A spin glass with unequal bonds on the square lattice, repeating every 30 sites

The infinite square lattice consists of the integer points (x, y), with metric R² = x² + y². Spins σ = ±1 have H = −Σ J σσ′, with bonds on the pairs at R² = 1. The couplings have periods (6,0) and (0,5). Counting x from 0 along each row, the rows y = 0 to 4 of a cell are abcdef, ghijkl, mnopqr, stuvwx, yzABCD. Two letters name a bond, which may cross into the next cell. Unless listed, J = 1.

Sample 1: J = −1 on ay, dj, mn, op, sx, tu, xD; J = −2 on bz, fl, gl, hi, lr, uv, wC; J = 2 on bc, ci, cA, ef, ou; J = −3 on nt, tz, yD, zA, BC; J = 3 on eC, io, qr, qw, uA, vB.
Sample 2: J = −1 on bz, jk, kl, mn, no, op, pv, st, sy, yD; J = −2 on ci, ef, wx; J = 2 on ag, cd, jp, ms, tu, wC, AB; J = −3 on qr, rx, vw, BC; J = 3 on bc, ou, sx, xD, yz.
Sample 3: J = −1 on bh, gl, hi, no, qr, sx, uv, CD; J = −2 on ci; J = 2 on ab, ay, cA, jk, lr, mn, qw, st, tu, tz, wx, zA, BC; J = −3 on dB, fl, io, pq, vw; J = 3 on dj, ef, gm, mr, rx, sy, yD.
Sample 4: J = −1 on bh, eC, fl, hi, ij, nt; J = −2 on ay, dB, pq, uv; J = 2 on ag, bz, cA, de, ef, ek, gm, hn, mr, qr, qw, sx, vw, wx, yz, yD; J = −3 on fD, ms, ou; J = 3 on bc, no, pv, st, BC.

Bound each sample's ground-state energy per cell, E₀, over all configurations of the infinite lattice.

Per cell, E = −S + 2W, where S is the sum of the strengths |J|, and W is that sum over the broken (positive) terms. A loop with a negative product of J is frustrated: it must break a bond. If such loops are weighted so that those through each term add to at most its strength, their total weight is at most W. Those tried here repeat no letter, and loops must close in the infinite lattice.

Sample 1 has S = 94. Its shortest candidates have 4 terms (bcih, cdji, deCB, dekj, eflk, ghnm, hion, ijpo, klrq, mrxs, stzy, sxDy, tuAz, uvBA), and the best weights give W ≥ 9. Breaking bh, de, hn, ij, kl, st, sx, tu, AB in every cell would pay for these, but gives abcihg no break. Allowing up to 6, 8 terms (44, 146 candidates) gives 21/2, 11.
The certificate puts weight 1 on bcih, dekj, hion, ijpo, klrq, tuAz, uvBA, abztsy, cdBvuA, glrqwxsm, mntzyDxr. So E₀ ≥ −94 + 2·11 = −72.
Setting σ = +1 only on b, c, d, i, l, n, o, u, z, C, D, and reversing all spins with each step of (0,5), breaks ab, bh, de, hn, ij, kl, sx, uA, yz, so W = 11 and E₀ = −72. The shortest loops proved 82% of W.

Sample 2 has S = 88. Its shortest candidates have 4 terms (abzy, afDy, bcAz, bcih, cdji, deCB, dekj, efDC, ghnm, hion, ijpo, jkqp, mrxs, nout, qrxw, wxDC), and the best weights give W ≥ 11. Breaking af, bz, dB, gh, hi, ij, jk, mr, nt, qw, CD in every cell would pay for these, but gives aglfDy no break. Allowing up to 6, 8, 10, 12 terms (44, 150, 576, 2400 candidates) gives 11, 23/2, 23/2, 12.
The certificate puts weight 1 on afDy, bcih, bcAz, deCB, jkqp, mrxs, qrxw, wxDC; 1/2 on cdji, ghnm, ijpo, nout, glrxsm, mnouts, abcioutsxrlg, abcdjpoutnhg. So E₀ ≥ −88 + 2·12 = −64.
Setting σ = −1 only on b, c, d, e, j, k, m, p, q, s, w, x, C, D breaks ab, bh, cA, dB, fD, gm, ij, jk, mr, no, wx, so W = 12 and E₀ = −64. The shortest loops proved 92% of W. A ground state can break terms with spare strength only at zero density, and here these are ag, cd, ef, ek, fl, kl, ou, pv, qr, sx, sy, tz, uv, uA, vw, vB, wC, xD, yz, AB, BC.

Sample 3 has S = 98. Its shortest candidates have 4 terms (abhg, bcih, cdBA, cdji, deCB, efDC, eflk, glrm, hion, ijpo, jkqp, klrq, mrxs, nout, opvu, qrxw, sxDy, uvBA, vwCB, wxDC), and the best weights give W ≥ 11. Breaking bh, cd, ek, eC, gl, jp, no, qr, sx, uv, wC in every cell would pay for these, but gives aflrmg no break. Allowing up to 6 terms (44 candidates) gives 12.
The certificate puts weight 1 on bcih, cdji, deCB, eflk, glrm, jkqp, mrxs, nout, qrxw, uvBA, wxDC, aflrmg. So E₀ ≥ −98 + 2·12 = −74.
Setting σ = +1 only on a, b, c, d, e, f, j, k, o, p, v, B, C, and reversing all spins with each step of (0,5), breaks ag, eC, gl, hi, ij, kl, kq, ou, qr, sx, wC, AB, so W = 12 and E₀ = −74. The shortest loops proved 92% of W.

Sample 4 has S = 96. Its shortest candidates have 4 terms (abhg, abzy, aflg, cdBA, cdji, eflk, hion, ijpo, jkqp, mrxs, pqwv, uvBA), and the best weights give W ≥ 8. Breaking ab, fl, hi, ij, pq, rx, AB in every cell would pay for these, but gives bcionh no break. Allowing up to 6 terms (42 candidates) gives 9.
The certificate puts weight 1 on abhg, aflg, cdji, hion, jkqp, mrxs, pqwv, uvBA, mrqwxs. So E₀ ≥ −96 + 2·9 = −78.
Setting σ = −1 only on a, g, h, j, m, n, o, p, v, w, x, B, C, D, and reversing all spins with each step of (6,0), breaks ab, dj, fl, io, jk, qw, rx, AB, so W = 9 and E₀ = −78. The shortest loops proved 89% of W.

All this took 2 s.